The spinless Salpeter equation for a particle of mass 1 in a sum of two powers

In the continuum in three dimensions (ħ = c = 1), H = √(p² + 1) + V(r), with V = √r − 15/√r. Bound the lowest level E for ℓ = 0, 1 and 2. Gaps are relative to the kinetic energy, without the rest mass.

Bounds are rounded outwards (lower ones down, upper ones up). Gaps and other percentages come from the printed numbers.

Two local substitutes for the root give lower bounds. One is Herbst's inequality, which in the sector ℓ is |p| ≥ C/r with C = 2Γ(ℓ/2 + 1)²/Γ(ℓ/2 + ½)². It's applied after √(p² + 1) ≥ s|p| + √(1 − s²) for any s in [0, 1]. The other uses that the square root is operator monotone: for any φ(r), 1 + p² ≥ M = 1 + φ′ + (2ℓ + 2)φ/r − φ², so H ≥ V + √M if M ≥ 0. From above, the root lies below each tangent (1 + p² + μ²)/(2μ), which gives a Schrödinger operator, and Ritz's method can take it exactly in momentum space. All bounds are proved in interval arithmetic. Brackets show the gap to the best bound on the other side.

For ℓ = 0, where the kinetic energy is about 59.3 (uncertified):
- With C = 2/π and s = 1, V + C/r ≥ −88.28, with its minimum at r ≈ 0.0072, so E ≥ −88.3 (48%).
- φ = 0.5/r gives M = 0.25/r² + 1 and E ≥ −112.5 (89%), tightest at r ≈ 0.0044.
- φ = 1.13/(0.01 + r) gives M = 1 + 2.26/(r(0.01 + r)) − 2.4069/(0.01 + r)² and E ≥ −77.3 (29%), tightest at r ≈ 0.010.
- The best φ solves a Klein–Gordon problem: a validated node count shows 1 + p² ≥ max(−70.4 − V, 0)², so E ≥ −70.4 (18%).
- The nonrelativistic tangent μ = 1 adds 1 to the level of p²/2 + V, at most −19.81, so E ≤ −18.8 (87%).
- The tangent μ = 52 adds about 26.01 to the level of p²/104 + V, at most −76.04, so E ≤ −50.0 (34%).
- The radial function e^(−69r) has ⟨V⟩ = −4135√138 √π/736 ≈ −116.980 and ⟨p²⟩ = 4761, so Jensen's inequality would put its kinetic term below 69.01. Its momentum density, ∝ p²/(p² + 4761)⁴, gives about 58.581, so E ≤ −58.3 (20%).
- Polynomials of 4, 6 and 8 terms times e^(−100r) give E ≤ −59.588, −59.892 and −59.957 (4.0 s).
So −70.4 ≤ E ≤ −59.957, a gap of 18%. The last Ritz step gained 0.62% of that.

For ℓ = 1, where the kinetic energy is about 28.9 (uncertified):
- With C = π/2 and s = 1, V + C/r ≥ −35.61, with its minimum at r ≈ 0.044, so E ≥ −35.7 (22%).
- φ = 1.5/r gives M = 2.25/r² + 1 and E ≥ −37.3 (28%), tightest at r ≈ 0.040.
- φ = 0.09/r + 36.2e^(−5r) gives M = 0.2619/r² + 1 + 138.284e^(−5r)/r − 181e^(−5r) − 1310.44e^(−10r) and E ≥ −30.7 (4.9%), tightest at r ≈ 0.017 and 0.083.
- The best φ gives E ≥ −30.4 (3.9%).
- The nonrelativistic tangent μ = 1 adds 1 to the level of p²/2 + V, at most −12.48, so E ≤ −11.4 (66%).
- The tangent μ = 28 adds about 14.02 to the level of p²/56 + V, at most −40.27, so E ≤ −26.2 (15%).
- The radial function r e^(−33r) has ⟨V⟩ ≈ −58.79 and ⟨p²⟩ = 1089, so Jensen's inequality would put its kinetic term below 33.02. Its momentum density, ∝ p⁴/(p² + 1089)⁶, gives about 29.90, so E ≤ −28.8 (5.5%).
- Polynomials of 4, 6 and 8 terms times r e^(−30r) give E ≤ −29.233, −29.276 and −29.284 (3.7 s).
So −30.4 ≤ E ≤ −29.284, a gap of 3.9%. The last Ritz step gained 0.72% of that.

For ℓ = 2, where the kinetic energy is about 19.0 (uncertified):
- With C = 8/π and s = 1, V + C/r ≥ −21.76, with its minimum at r ≈ 0.11, so E ≥ −21.8 (14%).
- φ = 2.5/r gives M = 6.25/r² + 1 and E ≥ −22.2 (17%), tightest at r ≈ 0.11.
- φ = 0.14/r + 24.1e^(−2r) gives M = 0.6804/r² + 1 + 137.852e^(−2r)/r − 48.2e^(−2r) − 580.81e^(−4r) and E ≥ −19.45 (2.1%), tightest at r ≈ 0.049 and 0.17.
- φ = 0.1/r + 26.7e^(−2r) − 44r e^(−10r) gives M = 0.49/r² + 1 + 154.86e^(−2r)/r − 53.4e^(−2r) − 712.89e^(−4r) − 299.2e^(−10r) + 440r e^(−10r) + 2349.6r e^(−12r) − 1936r²e^(−20r) and E ≥ −19.37 (1.7%), tightest at r ≈ 0.084 and 0.25.
- The best φ gives E ≥ −19.34 (1.5%).
- The nonrelativistic tangent μ = 1 adds 1 to the level of p²/2 + V, at most −9.213, so E ≤ −8.21 (59%).
- The tangent μ = 19 adds about 9.526 to the level of p²/38 + V, at most −27.127, so E ≤ −17.60 (9.2%).
- The radial function r² e^(−21r) has ⟨V⟩ ≈ −38.468 and ⟨p²⟩ = 441, so Jensen's inequality would put its kinetic term below 21.024. Its momentum density, ∝ p⁶/(p² + 441)⁸, gives about 19.586, so E ≤ −18.88 (2.4%).
- Polynomials of 4, 6 and 8 terms times r² e^(−20r) give E ≤ −19.0298, −19.0445 and −19.0465 (3.6 s).
So −19.34 ≤ E ≤ −19.0465, a gap of 1.5%. The last Ritz step gained 0.68% of that.

The step from ℓ = 0 to ℓ = 1 is therefore between 29 and 42.